Stability against breakup of a biexciton with hole mass 10 and electron masses 1.5 and 1

Four point charges move in continuous three-dimensional space, with H = Σ pᵢ²/2mᵢ + Σᵢ<ⱼ qᵢqⱼ/rᵢⱼ and ħ = 1. Particles 1 to 4 have charges +1, +1, −1, −1 and masses 10, 10, 1.5, 1. E is the bottom of the spectrum, at zero total momentum, with identical particles symmetric in space. Labels such as 13 name groups of particles. Is there a bound state, and by how much?

All bounds are rounded outwards (lower ones down, upper ones up), with T and the required −V rounded up. Percentages come from the printed numbers and, except the first trial function's, are rounded down.

By the HVZ theorem the continuum starts at the lowest breakup into two fragments. A trial energy proves binding only against lower bounds on those. A fragment with no attraction counts as 0, and a pair with attraction −g/r and ν = 1/mᵢ + 1/mⱼ has −g²/(2ν). Triples are bounded below by a verified local energy (Barta) or by their pairs. Upper bounds come from Gaussians or from their own breakups. Rounded outwards:
13, 23: g = 1, ν = 23/30, energy [−0.65218, −0.65217]
14, 24: g = 1, ν = 1.1, energy [−0.45455, −0.45454]
123: [−0.71371, −0.71144], at least 9.0% below its pair 13
124: [−0.50327, −0.50179], at least 10% below its pair 14
134, 234: [−0.65325, −0.65217], not shown to be below its pair 13

The breakups, up to symmetry, are:
fragments | their charges | energy
13 + 24 | 0, 0 | [−1.10673, −1.10671]
123 + 4 | +1, −1 | [−0.71371, −0.71144]
134 + 2 | −1, +1 | [−0.65325, −0.65217]
124 + 3 | +1, −1 | [−0.50327, −0.50179]
12 + 34 | +2, −2 | 0
The lowest is 13 + 24.

A first trial function is exp(−Σ aᵢⱼrᵢⱼ²), with a₁₃ = a₂₃ = 0.22, a₁₄ = a₂₄ = 0.095 and the rest zero. Its kinetic energy is (3/2)Σaν ≈ (3/2)(2 × 0.22 × 23/30 + 2 × 0.095 × 1.1) ≈ 0.820. Each ⟨1/r⟩ is √(8/(πΩ)), where Ω is the pair's resistance in a network of conductances aᵢⱼ: Ω₁₂ = 6.349, Ω₁₃ = Ω₂₃ = 3.860, Ω₁₄ = Ω₂₄ = 6.850, Ω₃₄ = 7.536. The potential energy is 0.6333 − 2 × 0.8122 − 2 × 0.6097 + 0.5813 ≈ −1.629. The total, about −0.809, is 27% short of −1.10673.

Sums of such Gaussians, symmetrized and with every aᵢⱼ locally optimized as a random search adds terms, under a growing cap on their widths, give in ball arithmetic the upper bounds U. Margins are relative, and rounded down.
Gaussians | U | margin below −1.10673 | seconds
1 | −0.956 | −13.7% | 0.03
3 | −1.099 | −0.699% | 0.09
8 | −1.162 | 4.99% | 0.3
20 | −1.18155 | 6.76% | 0.7
60 | −1.18471 | 7.04% | 2.0
200 | −1.18499 | 7.07% | 11

U first passes −1.10673 with eight Gaussians. The system is bound, by at least 0.0782. A separate splitting of H into triples gives E ≥ −1.4226, so the binding energy is at most 0.316.

In the last trial state (⟨1/r⟩ is rounded so as to raise the energy, and ⟨r⟩ is uncertified):
pairs | qᵢqⱼ | ⟨1/r⟩ | ⟨r⟩ | ⟨r⟩ of the pair alone
12 | +1 | 0.61370 | 1.93 | –
13, 23 | −1 | 1.0013 | 1.56 | 1.15
14, 24 | −1 | 0.75766 | 1.95 | 1.65
34 | +1 | 0.53445 | 2.43 | –
Its potential energy is thus V ≤ −2.3697, and its kinetic energy is found to be T ≤ 0.84112/m₁ + 0.84112/m₂ + 0.87886/m₃ + 0.43087/m₄. For other masses the same state, best dilated, gives E ≤ −V²/(4T). That proves binding if it's below each breakup whose fragments don't have opposite charges, since a 1/r tail binds any that do. For example:
change | T | E ≤ | those breakups ≥ | verdict
m₁ × 0.8 | 1.2061 | −1.1639 | −1.0967 (14 + 23) | bound
m₁ × 1.25 | 1.1682 | −1.2017 | −1.1242 (13 + 24) | bound
m₃ × 0.8 | 1.3315 | −1.0543 | −0.9903 (13 + 24) | bound
m₃ × 1.25 | 1.0679 | −1.3146 | −1.2441 (13 + 24) | bound
m₄ × 0.8 | 1.2928 | −1.0859 | −1.0226 (13 + 24) | bound
m₄ × 1.25 | 1.0989 | −1.2775 | −1.2078 (13 + 24) | bound
m₁ and m₂ × 0.8 | 1.2271 | −1.1440 | −1.0761 (13 + 24) | bound
m₁ and m₂ × 1.25 | 1.1514 | −1.2192 | −1.1327 (13 + 24) | bound
At the original masses it's enough that −V ≥ 2.2905 > √(4 × 1.1851 × 1.10673). The repulsions add up to at most 1.149 and can only raise thresholds, so they could all be 6.8% stronger.

Suppose that only one level of the trial state's symmetry lay below ρ = −1.10673, which isn't proved. With the state's variance of 0.0247 and ρ − U ≥ 0.0782, Temple's inequality would give E ≥ −1.1849905 − 0.0247/0.0782 ≥ −1.501, no better than −1.4226. A further calculation, which weights the residual by the inverse kinetic energy (Lehmann and Goerisch), would give −1.185347. Without the hypothesis, this shows only that some level lies between that value and ρ.